Testing second-order perturbation theory for a quadratic-plus-quartic potential in two dimensions

(a) A particle in two dimensions has H = −∇² + V with V = r⁴/10 + 2r² (ħ²/2m = 1). E₀ is its lowest energy with angular momentum ℓ = 3. Let C be the energy through second order in P = r⁴/10 + r². First order is too high and the second-order term is negative, which suggests E₀ ≥ C. Prove or refute this.
(b) As in (a), with V = r⁴/10 + 5r².

Bounds are rounded outwards (lower ones down, upper ones up), and in the proof C is rounded towards E₀. Gaps and percentages come from the rounded numbers as printed.

(a) Writing ψ = r³e^(3iθ)f(r) makes f a radial function in 8 dimensions, with ∇²f = f″ + 7f′/r and weight r⁷.

Without P the state is φ = e^(−r²/2), at energy 8. Averaging over the normalized φ², ⟨rⁿ⁺²⟩/⟨rⁿ⟩ = (n + 8)/2, so ⟨r²⟩ = 4, ⟨r⁴⟩ = 20, ⟨r⁶⟩ = 120 and ⟨r⁸⟩ = 840. Then the first order is ⟨r⁴/10 + r²⟩ = 2 + 4 = 6. The correction gφ solves −∇²g + 2rg′ = −r⁴/10 − r² + 6, and matching powers gives g = −r⁴/80 − 3r²/8. The second order is
  ⟨g(P − 6)⟩ = ⟨−r⁸/800 − r⁶/20 − 3r⁴/10 + 9r²/4⟩ = −21/20 − 6 − 6 + 9 = −81/20
so C = 8 + 6 − 81/20 = 199/20 = 9.95.

For real W(r), integrating ‖f′ + Wf‖² by parts gives H = A†A + U, with A = d/dr + W and U = V + div W − W², where div W = W′ + 7W/r (it is enough to treat f that vanish near r = 0). As A†A ≥ 0, E₀ ≥ inf U, and a number lies under U if the difference can be written with no negative term. With W = ar, U = r⁴/10 + (2 − a²)r² + 8a, and inf U is largest near a = 1.58. For W = 8r/5,
  div W = 64/5 and W² = 64r²/25
  U = r⁴/10 − 14r²/25 + 64/5
  U − 12 = r⁴/10 − 14r²/25 + 4/5 = (1/10)(r² − 14/5)² + 2/125 ≥ 0
so E₀ ≥ 12. That exceeds C, so the claim is true here.

Upper bound. The mean energy of any trial state is at least E₀. The state f = e^(−ar²/2) has ⟨rⁿ⁺²⟩/⟨rⁿ⟩ = (n + 8)/(2a), and kinetic energy 4a. So ⟨H⟩ = 4a + 2/a² + 8/a, which has a minimum near a = 1.62, and a = 8/5 gives E₀ ≤ 32/5 + 25/32 + 5 = 1949/160 < 12.1813.

So 12.0000 ≤ E₀ ≤ 12.1813, a gap of 1.5% of the height above the bottom of the well. Numerically (uncertified) E₀ ≈ 12.17619. On the same scale the lower bound misses it by 1.4%, and the upper by 0.042%. C = 9.95 lies below the numerical E₀ by 18% of that scale.

(b) Without P the state is φ = e^(−r²), at energy 16. Averaging over the normalized φ², ⟨rⁿ⁺²⟩/⟨rⁿ⟩ = (n + 8)/4, so ⟨r²⟩ = 2, ⟨r⁴⟩ = 5, ⟨r⁶⟩ = 15 and ⟨r⁸⟩ = 105/2. Then the first order is ⟨r⁴/10 + r²⟩ = 1/2 + 2 = 5/2. The correction gφ solves −∇²g + 4rg′ = −r⁴/10 − r² + 5/2, and matching powers gives g = −r⁴/160 − 5r²/32. The second order is
  ⟨g(P − 5/2)⟩ = ⟨−r⁸/1600 − 7r⁶/320 − 9r⁴/64 + 25r²/64⟩ = −21/640 − 21/64 − 45/64 + 25/32 = −181/640
so C = 16 + 5/2 − 181/640 = 11659/640 < 18.21719.

With W = kr² + br + a, U = (1/10 − k²)r⁴ − 2bkr³ + (−2ak − b² + 5)r² + (9k − 2ab)r + 8b − a² + 7a/r, and inf U is largest near a = 0.0425, b = 2.18 and k = 0.0789. For W = r²/15 + 11r/5 + 1/25,
  div W = 3r/5 + 88/5 + 7/(25r) and W² = r⁴/225 + 22r³/75 + 1817r²/375 + 22r/125 + 1/625
  U = 43r⁴/450 − 22r³/75 + 58r²/375 + 53r/125 + 10999/625 + 7/(25r)
  r(U − 73/4) = 43r⁵/450 − 22r⁴/75 + 58r³/375 + 53r²/125 − 1629r/2500 + 7/25 = (r − 5/4)²[(r − 1)²(43r/450 + 41/300) + 1693r/36000 + 319/7500] + 539r²/180000 + 223r/320000 ≥ 0
so E₀ ≥ 73/4 = 18.25. That exceeds C, so the claim is true here.

Upper bound. The state f = e^(−ar²/2) has ⟨rⁿ⁺²⟩/⟨rⁿ⟩ = (n + 8)/(2a), and kinetic energy 4a. So ⟨H⟩ = 4a + 2/a² + 20/a, which has a minimum near a = 2.33, and a = 7/3 gives E₀ ≤ 28/3 + 18/49 + 60/7 = 2686/147 < 18.27211.

So 18.25000 ≤ E₀ ≤ 18.27211, a gap of 0.12% of the height above the bottom of the well. Numerically (uncertified) E₀ ≈ 18.271383. On the same scale the lower bound misses it by 0.12%, and the upper by 0.0040%. C ≈ 18.217188 lies below the numerical E₀ by 0.30% of that scale.